Weighted Anderson clusters for a spin-½ Heisenberg strip with two sites, one triangle and five squares per cell

Each cell n ∈ ℤ has spins aₙ and bₙ of length ½ (ħ = 1), and

H = Σₙ [aₙ·aₙ₊₁ + aₙ·bₙ₊₁ + bₙ·aₙ₊₂ + 1.5 (aₙ·aₙ₊₂ + bₙ·bₙ₊₁)].

Bound the ground-state energy per cell, e, by sharing each coupling among its copies in a finite cluster, equally and then optimally.

Gaps come from the printed, rounded bounds.

If the translates of K add up to H, then e is at least K's lowest level. All bounds are verified and rounded outwards. On the consecutive sites a₁, b₁, a₂, b₂, a₃ (written a₁…a₃), equal shares give

K = (1/2) (a₁·a₂ + a₂·a₃) + a₁·b₂ + b₁·a₃ + (3/2) (a₁·a₃ + b₁·b₂).

The sectors of K begin at −2.579 for total spin ½ (5 multiplets), −1.140 for 3/2 (4) and 1.5 for 5/2 (1). The lowest is a root of 32λ³ + 80λ² − 10λ − 9. So e ≥ −2.579.

On a₁…b₃, equal shares give

K = (1/2) (a₁·a₂ + a₂·a₃ + a₁·b₂ + a₂·b₃) + b₁·a₃ + (3/2) a₁·a₃ + (3/4) (b₁·b₂ + b₂·b₃).

The sectors of K begin at −2.438 for total spin 0 (5 multiplets), −2.031 for 1 (9), −0.802 for 2 (5) and 1.5 for 3 (1). So e ≥ −2.438.

The lowest multiplet has ⟨a₁·a₂⟩ = −0.22 and ⟨a₂·a₃⟩ = 0.13; ⟨a₁·b₂⟩ = −0.32 and ⟨a₂·b₃⟩ = −0.63; ⟨b₁·b₂⟩ = −0.52 and ⟨b₂·b₃⟩ = −0.33. To first order, moving part of a positive coupling to a copy with a higher mean raises the level. Optimizing and rounding gives

K = 0.25 a₁·a₂ + 0.75 a₂·a₃ + 0.75 a₁·b₂ + 0.25 a₂·b₃ + b₁·a₃ + 1.5 a₁·a₃ + 0.5 b₁·b₂ + b₂·b₃.

The sectors of K begin at −2.260 for total spin 0, −2.251 for 1, −0.907 for 2 and 1.5 for 3. So e ≥ −2.260. This cluster's −2.248 in the table below uses the shares before rounding.

Matrix-product states of bond dimension χ give e ≤ −1.142 (χ = 2), −1.366 (χ = 4), −1.427 (χ = 8), −1.447 (χ = 16), −1.456 (χ = 32) and −1.459 (χ = 48). For 11 of the 19 clusters tried, picked by their results, the table has the lower bound with equal shares, that level's total spin, and the bound with optimized shares. A gap is the distance to −1.459 as a fraction of |e| ≈ 1.459.

cluster | spins | states | equal shares | total spin | gap | optimized | gap | time
a₁…a₃ | 5 | 32 | −2.579 | ½ | 77% | −2.579 | 77% | 0.01 s
a₁…b₃ | 6 | 64 | −2.438 | 0 | 67% | −2.248 | 54% | 0.01 s
a₁…a₄ | 7 | 128 | −2.230 | ½ | 53% | −2.118 | 45% | 0.03 s
a₁…b₄ | 8 | 256 | −2.173 | 0 | 49% | −1.980 | 36% | 0.07 s
a₁…a₅ | 9 | 512 | −1.931 | ½ | 32% | −1.728 | 18% | 0.07 s
a₁…b₅ | 10 | 1024 | −1.907 | 0 | 31% | −1.710 | 17% | 0.3 s
a₁…a₆ | 11 | 2048 | −1.783 | ½ | 22% | −1.679 | 15% | 0.4 s
a₁…b₆ | 12 | 4096 | −1.800 | 0 | 23% | −1.655 | 13% | 0.8 s
a₁…a₇ | 13 | 8192 | −1.756 | ½ | 20% | −1.628 | 12% | 1 s
b₁…b₇ | 13 | 8192 | −1.698 | ½ | 16% | −1.634 | 12% | 1 s
a₁…b₇ | 14 | 16384 | −1.743 | 0 | 19% | −1.610 | 10% | 3 s

So −1.610 ≤ e ≤ −1.459. The lower bound comes from the row a₁…b₇, by a separate certificate that is not printed. Optimized, a₁…a₆ already beats the −1.698 of 13 spins with equal shares. On a₁…a₆ optimizing gains 0.104. With the rest kept equal, reweighting aₙ·aₙ₊₁, aₙ·bₙ₊₁ and bₙ·aₙ₊₂ alone recovers 71% of the unrounded gain; aₙ·aₙ₊₂ and bₙ·bₙ₊₁ alone, 46% (separate gains need not add up).

On a₁…b₇, the rounded shares below, listed from left to right, prove e ≥ −1.611. This cluster's −1.610 in the table above uses the shares before rounding. At the optimum, some state of the lowest level gives all copies of a term one mean. The means are uncertified.

term | copies' means at equal shares | new shares | common mean at the optimum | trial state
aₙ·aₙ₊₁ | −0.24, 0.11, −0.16, −0.19, 0.001, −0.21 | 0.03, 0.21, 0.26, 0.22, 0.18, 0.1 | −0.076 | −0.145
aₙ·bₙ₊₁ | −0.31, −0.34, −0.22, −0.27, −0.20, −0.03 | 0.11, 0.07, 0.3, 0.22, 0.19, 0.11 | −0.227 | −0.374
bₙ·aₙ₊₂ | −0.35, −0.23, −0.43, −0.51, −0.38 | 0.18, 0.23, 0.29, 0.15, 0.15 | −0.250 | −0.278
aₙ·aₙ₊₂ | −0.52, −0.44, −0.07, −0.30, −0.41 | 0.24, 0.2, 0.52, 0.27, 0.27 | −0.370 | −0.204
bₙ·bₙ₊₁ | −0.51, −0.23, −0.08, −0.33, −0.20, −0.65 | 0.12, 0.34, 0.35, 0.36, 0.23, 0.1 | −0.334 | −0.237

Periodic rings have the uncertified energies per cell −1.5616 for 6 cells (inside [−1.610, −1.459]), −1.5480 for 7 (inside) and −1.5282 for 8 (inside).

With coupling J on aₙ·aₙ₊₂ and bₙ·bₙ₊₁, the cluster a₁…b₃ has these rounded best shares. The upper bounds use χ ≤ 16.

J | equal-share bound | shares of aₙ·aₙ₊₁ | aₙ·bₙ₊₁ | bₙ·bₙ₊₁ | e ≥ | e ≤
0.375 | −1.654 | 0.4, 0.6 | 0.5, 0.5 | 0.3, 0.075 | −1.632 | −1.059
0.75 | −1.817 | 0.25, 0.75 | 0.75, 0.25 | 0.25, 0.5 | −1.750 | −1.167
2.25 | −3.258 | 0.3, 0.7 | 0.9, 0.1 | 1.1, 1.15 | −3.053 | −2.031
3 | −4.140 | 0.3, 0.7 | 0.9, 0.1 | 1.5, 1.5 | −3.928 | −2.662